The Neumann gap of a polyomino of 22 squares

· · A B · · ·
C D E F G H ·
· I J K L M N
O P Q R S · ·
T · · U · · ·
· · · V · · ·

With ∂ψ/∂n = 0 on the boundary of these 22 unit squares, the continuum −∇² has λ₁ = 0. Bound λ₂. Where is its eigenfunction steepest?

Bounds are rounded outwards (lower ones down, upper ones up). Widths come from the printed bounds.

Let m be the mean of ψ on a square. Over adjacent pairs, Σ(m − m′)² ≤ ∫|∇ψ|², and the variance within the squares is at most ∫|∇ψ|²/π². Adding the variances between and within them gives 1/λ₂ ≤ 1/a + 1/π², where a is the gap of the squares' graph Laplacian.

Dropping AE, DI, EJ, GL, HM, PQ, QR and RS leaves a tree. Join every pair of squares by its path. By Cauchy–Schwarz, 22/a is at most the largest total length of the paths through one link.

link | smaller side | sizes | each side's summed distances to it | total length
FK | ABCDEFGH | 8, 14 | 12, 31 | 8×14 + 14×12 + 8×31 = 528
JK | IJOPQT | 6, 16 | 11, 34 | 6×16 + 16×11 + 6×34 = 476
IJ | IOPT | 4, 18 | 6, 51 | 4×18 + 18×6 + 4×51 = 384
IP | OPT | 3, 19 | 3, 69 | 3×19 + 19×3 + 3×69 = 321
KL | LMNS | 4, 18 | 4, 43 | 4×18 + 18×4 + 4×43 = 316
EF | CDE | 3, 19 | 3, 51 | 3×19 + 19×3 + 3×51 = 267
KR | RUV | 3, 19 | 3, 45 | 3×19 + 19×3 + 3×45 = 249
OP | OT | 2, 20 | 1, 88 | 2×20 + 20×1 + 2×88 = 236
DE | CD | 2, 20 | 1, 70 | 2×20 + 20×1 + 2×70 = 200
RU | UV | 2, 20 | 1, 64 | 2×20 + 20×1 + 2×64 = 188
LM | MN | 2, 20 | 1, 62 | 2×20 + 20×1 + 2×62 = 184
BF | AB | 2, 20 | 1, 54 | 2×20 + 20×1 + 2×54 = 168
FG | GH | 2, 20 | 1, 54 | 2×20 + 20×1 + 2×54 = 168
OT | T | 1, 21 | 0, 108 | 21 + 108 = 129
CD | C | 1, 21 | 0, 90 | 21 + 90 = 111
UV | V | 1, 21 | 0, 84 | 21 + 84 = 105
MN | N | 1, 21 | 0, 82 | 21 + 82 = 103
AB | A | 1, 21 | 0, 74 | 21 + 74 = 95
GH | H | 1, 21 | 0, 74 | 21 + 74 = 95
LS | S | 1, 21 | 0, 64 | 21 + 64 = 85
JQ | Q | 1, 21 | 0, 60 | 21 + 60 = 81

So a ≥ 1/24 and λ₂ ≥ 0.0414. The full Laplacian has the diagonal (2, 2, 1, 3, 4, 4, 3, 2, 3, 4, 4, 4, 3, 1, 2, 3, 3, 4, 2, 1, 2, 1). With 0.206 taken off it, the pivots are 1.79, 1.24, 0.794, 1.53, 2.33, 2.08, 2.31, 1.36, 1.86, 2.03, 1.93, 2.04, 0.838, −0.399, 1.79, 2.15, 2.78, 4.03, 1.66, 0.0086, 1.28, 0.012. Only N's is negative, so a > 0.206 and λ₂ ≥ 0.201. From above, try a bilinear ψ with these corner values:

  ·   ·   1  −1  −2   ·   ·   ·
 10   9   3   0  −5 −12 −15   ·
 10   9   6   0  −6 −12 −16 −19
 21  15   8   1  −6 −11 −17 −19
 22  19   9  −1  −5  −8   ·   ·
 23  24   ·  −5  −5   ·   ·   ·
  ·   ·   ·  −6  −6   ·   ·   ·

Summed from A to V, ∫|∇ψ|² = (52 + 76 + 6 + 144 + 144 + 184 + 256 + 76 + 262 + 268 + 256 + 184 + 154 + 40 + 168 + 480 + 444 + 192 + 124 + 76 + 64 + 6)/6 = 1828/3, ∫ψ² = (46 + 178 + 3252 + 1710 + 252 + 364 + 2884 + 6844 + 3376 + 640 + 400 + 2848 + 7132 + 11362 + 13422 + 6090 + 870 + 366 + 2086 + 17458 + 604 + 1092)/36 = 20819/9 and ∫ψ = 1/2. Without its mean, ψ gives λ₂ ≤ 0.264. On triangles of diameter h, Crouzeix–Raviart elements with Liu's correction, and conforming linear ones, give these lower and upper bounds:

h | edges | lower | upper | width/upper | time
1 | 147 | 0.221 | 0.265 | 17% | 20 ms
1/2 | 558 | 0.233 | 0.251 | 7.2% | 30 ms
1/4 | 2172 | 0.2383 | 0.2448 | 2.7% | 60 ms
1/8 | 8568 | 0.2402 | 0.2428 | 1.1% | 0.6 s (also bounding λ₃ to λ₆)

As the last mesh also gives λ₃ ≥ 0.337, the level is simple. An accurate trial state spends these percentages of its kinetic energy in each square, uncertified:

 ·  ·  1  1  ·  ·  ·
<1  3  5  5  6  2  ·
 ·  6  7  6  6  5  1
 7 15 12  6  2  ·  ·
 3  ·  ·  1  ·  ·  ·
 ·  ·  · <1  ·  ·  ·

O, P and Q take 34% of it, on 14% of the area.